Moment hierarchy for the transverse-field Ising ferromagnet on a modulated honeycomb lattice, J = (−0.4, −0.4, −1, −0.5), h = 1.2

Spins 1/2 with Pauli matrices X, Y, Z sit on an infinite honeycomb lattice with a periodic pattern of couplings. Its 2D cell has eight sites (A1 to A4, B1, B2, C1, C2), and C2(1,0) is C2 shifted by (1,0) cells. Each cell's twelve bonds form four symmetry classes:
class 1, J₁ = −0.4: A1–B1, A2–B2, A3–B1, A4–B2 (making three-site paths)
class 2, J₂ = −0.4: A1–A2, A3–A4 (making dimers)
class 3, J₃ = −1: B1–C2(1,0), B2–C1(−1,0) (making dimers)
class 4, J₄ = −0.5: A1–C1, A2–C2(0,1), A3–C1(0,−1), A4–C2 (making three-site paths)
H = Σ J ZᵢZⱼ − h Σ Xᵢ counts each bond once, with h = 1.2. Bound the ground-state energy per site, e.

Bounds and proved ranges are rounded outwards (lower ends down, upper ends up). Gaps and percentages come from the printed numbers.

Let z₁, z₂, z₃, z₄ be the means of ⟨ZZ⟩ over each class and x(A), x(B), x(C) those of ⟨X⟩ over each letter's sites. Then e = −0.2 z₁ − 0.1 z₂ − 0.25 z₃ − 0.25 z₄ − 0.6 x(A) − 0.3 x(B) − 0.3 x(C). Squares give a first bound. Products are symmetrized, so that anticommuting strings cancel, and a string outside H is bounded by ±1.
Call A1 site 0 and B1, A2, C1 sites 1 to 3, with T₁ = Z₀Z₁, T₂ = Z₀Z₂, T₃ = Z₀Z₃ and T₄ = X₀. For V = −1.2 + 0.21 T₁ + 0.17 T₂ + 0.29 T₃ + T₄,
  0 ≤ V² = 1.44 − 0.504 T₁ − 0.408 T₂ − 0.696 T₃ − 2.4 T₄ + 0.0441 T₁² + 0.0714 T₁T₂ + 0.1218 T₁T₃ + 0.42 T₁T₄ + 0.0289 T₂² + 0.0986 T₂T₃ + 0.34 T₂T₄ + 0.0841 T₃² + 0.58 T₃T₄ + T₄².
On average T₁ = z₁, T₂ = z₂, T₃ = z₄, T₄ = x(A), T₁² = 1, T₁T₂ ≤ 1, T₁T₃ ≤ 1, T₁T₄ = 0, T₂² = 1, T₂T₃ ≤ 1, T₂T₄ = 0, T₃² = 1, T₃T₄ = 0 and T₄² = 1, so −0.504 z₁ − 0.408 z₂ − 0.696 z₄ − 2.4 x(A) ≥ −2.8889.
Call B1 site 0 and A1, A3, C2(1,0) sites 1 to 3, with T₁ = Z₀Z₁+Z₀Z₂, T₂ = Z₀Z₃ and T₃ = X₀. For V = −1.2 + 0.11 T₁ + 0.44 T₂ + T₃,
  0 ≤ V² = 1.44 − 0.264 T₁ − 1.056 T₂ − 2.4 T₃ + 0.0121 T₁² + 0.0968 T₁T₂ + 0.22 T₁T₃ + 0.1936 T₂² + 0.88 T₂T₃ + T₃².
On average T₁ = 2z₁, T₂ = z₃, T₃ = x(B), T₁² ≤ 4, T₁T₂ ≤ 2, T₁T₃ = 0, T₂² = 1, T₂T₃ = 0 and T₃² = 1, so −0.528 z₁ − 1.056 z₃ − 2.4 x(B) ≥ −2.8756.
Call C1 site 0 and B2(1,0), A1, A3(0,1) sites 1 to 3, with T₁ = Z₀Z₁, T₂ = Z₀Z₂+Z₀Z₃ and T₃ = X₀. For V = −1.2 + 0.41 T₁ + 0.13 T₂ + T₃,
  0 ≤ V² = 1.44 − 0.984 T₁ − 0.312 T₂ − 2.4 T₃ + 0.1681 T₁² + 0.1066 T₁T₂ + 0.82 T₁T₃ + 0.0169 T₂² + 0.26 T₂T₃ + T₃².
On average T₁ = z₃, T₂ = 2z₄, T₃ = x(C), T₁² = 1, T₁T₂ ≤ 2, T₁T₃ = 0, T₂² ≤ 4, T₂T₃ = 0 and T₃² = 1, so −0.984 z₃ − 0.624 z₄ − 2.4 x(C) ≥ −2.8889.
Multiplying by 0.25, 0.1233 and 0.1218 and adding gives e ≥ −1.42866 + R, with the remainder R = −0.0089 z₁ + 0.002 z₂ + 0.00006 z₃ + 0.000004 z₄ − 0.00408 x(B) − 0.00768 x(C) (rounded away from zero). Since z₁ ≤ 1, z₂ ≥ −1, z₃ ≥ −1, z₄ ≥ −1, x(B) ≤ 1 and x(C) ≤ 1, R ≥ −0.02273. So e ≥ −1.4514.

Any state bounds e from above. These repeat a unit along the given cell vectors, perhaps with commuting or disjoint gates on top, so that interval arithmetic can evaluate them on the infinite lattice.
optimized unit | repeated by | e ≤
eight unentangled spins | (1,0) (0,1) | −1.2566
eight spins with 12 commuting gates exp(−iθSᶻSᶻ), one a bond, in local axes | (1,0) (0,1) | −1.2951
one 16-site cluster | (1,0) (1,−2) | −1.2931
one 16-site cluster joined by four 4-site gates | (2,−1) (0,1) | −1.3049

The matrix ⟨P†Q⟩ over any list of operators is positive semidefinite in every state. A ground state averaged over symmetries keeps its energy, so entries can be equated under translations and 4 point operations, and many vanish or coincide by spin symmetries and time reversal. Optimizing over the remaining entries, or moments, is a semidefinite program, whose dual certificate is verified in interval arithmetic. Lists are centred on A1, B1 and C1, with 1 included, and reach is the sum of an operator's sites' distances from the centre, in bonds. For example, with A1, B1, A2, C1 as sites 0 to 3, the matrix's real part includes
P \ Q | Z₀ | Z₁ | Z₂ | Z₃ | iY₀
Z₀ | 1 | z₁ | z₂ | z₄ | x(A)
Z₁ | z₁ | 1 | ⟨Z₁Z₂⟩ | ⟨Z₁Z₃⟩ | 0
Z₂ | z₂ | ⟨Z₁Z₂⟩ | 1 | ⟨Z₂Z₃⟩ | 0
Z₃ | z₄ | ⟨Z₁Z₃⟩ | ⟨Z₂Z₃⟩ | 1 | 0
iY₀ | x(A) | 0 | 0 | 0 | 1

rung | operators added (how many at each centre) | moments | e ≥ | relative gap to −1.3049 | seconds
1 | X, Y, Z to reach 1 (12+12+12); H's own bond strings to reach 1 (3+3+3) | 48 | −1.3575 | 4.0% | <0.1
2 | X, Y, Z to reach 2 (30+30+30) | 153 | −1.3257 | 1.6% | <0.1
3 | other Pauli strings on bonds to reach 1 (24+24+24) | 330 | −1.3181 | 1.0% | 0.1
4 | products of spins two steps apart to reach 2 (81+81+81) | 1141 | −1.3162 | 0.87% | 0.7
5 | three-spin products to reach 2 (81+81+81) | 1141 | −1.3159 | 0.84% | 1
6 | X, Y, Z to reach 3 (57+57+57); H's own bond strings to reach 5 (21+21+21) | 4224 | −1.3109 | 0.46% | 17
Three-spin products live on connected triples.

Starting from rung 5's −1.3159, each group of operators is either dropped or extended by one shell, and the extensions' gains were used to choose rung 6:
operators | e ≥ if dropped | next reach (how many) | moments | e ≥ if extended
X, Y, Z | −1.3160 | 3 (57+57+57) | 3080 | −1.3109
H's own bond strings | −1.3159 | 3 (9+9+9) | 1457 | −1.3157
other Pauli strings on bonds | −1.3160 | not run | – | –
products of spins two steps apart | −1.3166 | not run | – | –
three-spin products | −1.3162 | not run | – | –
Dropping products of spins two steps apart costs most, 0.0007 or 6.4% of that rung's gap. Of the extensions that were run, that of X, Y, Z gains most, 0.005 or 45% of that rung's gap. Adding other Pauli strings on bonds gained 0.0076 at first, but only 0.0001 of that is lost by dropping them now.

Rung 6 raises the −1.4514 worked out above to −1.3109, with a separate certificate that isn't printed. So −1.3109 ≤ e ≤ −1.3049, which is 0.0483 to 0.0543 below the unentangled state's −1.2566. Quantum Monte Carlo on 800 sites at temperature 1/10 gives an uncertified −1.3085 ± 0.0003. Minimizing and maximizing a mean under rung 5 and e ≤ −1.3049 bounds it too.
symmetry-averaged mean | rung 6, uncertified | best trial state | proved range
z₁ | 0.260 | 0.183 | 0.108 to 0.467
z₂ | 0.242 | 0.172 | 0.042 to 0.477
z₃ | 0.450 | 0.414 | not run
z₄ | 0.295 | 0.230 | not run
x(A) | 0.907 | 0.942 | not run
x(B) | 0.847 | 0.882 | not run
x(C) | 0.832 | 0.868 | 0.671 to 0.927
ZZ on A1–A3 (2 steps) | 0.141 | not run | −0.114 to 0.416
ZZ on A1–B2 (2 steps) | 0.156 | not run | −0.087 to 0.427
ZZ on A1–A4 (3 steps) | 0.132 | not run | −0.175 to 0.434
ZZ on A1–A4(1,0) (3 steps) | 0.149 | not run | not run
ZZ on A1–C2 (4 steps) | 0.174 | not run | not run

At other values of h, rung 5 and a state with commuting gates, its repeating unit and angles chosen afresh for each row, give these bounds, beside some of the rung's uncertified means:
h | e ≥ | e ≤ | relative gap | x(A) | x(B) | x(C) | ZZ on A1–A3
0.45 | −0.8669 | −0.8661 | 0.092% | 0.35 | 0.27 | 0.24 | 0.88
0.7 | −0.9662 | −0.9615 | 0.49% | 0.55 | 0.45 | 0.43 | 0.69
0.95 | −1.1170 | −1.1022 | 1.3% | 0.76 | 0.67 | 0.65 | 0.42
1.45 | −1.5407 | −1.5303 | 0.68% | 0.95 | 0.91 | 0.90 | 0.09
1.7 | −1.7756 | −1.7695 | 0.34% | 0.97 | 0.94 | 0.93 | 0.05
2.2 | −2.2573 | −2.2546 | 0.12% | 0.98 | 0.96 | 0.96 | 0.03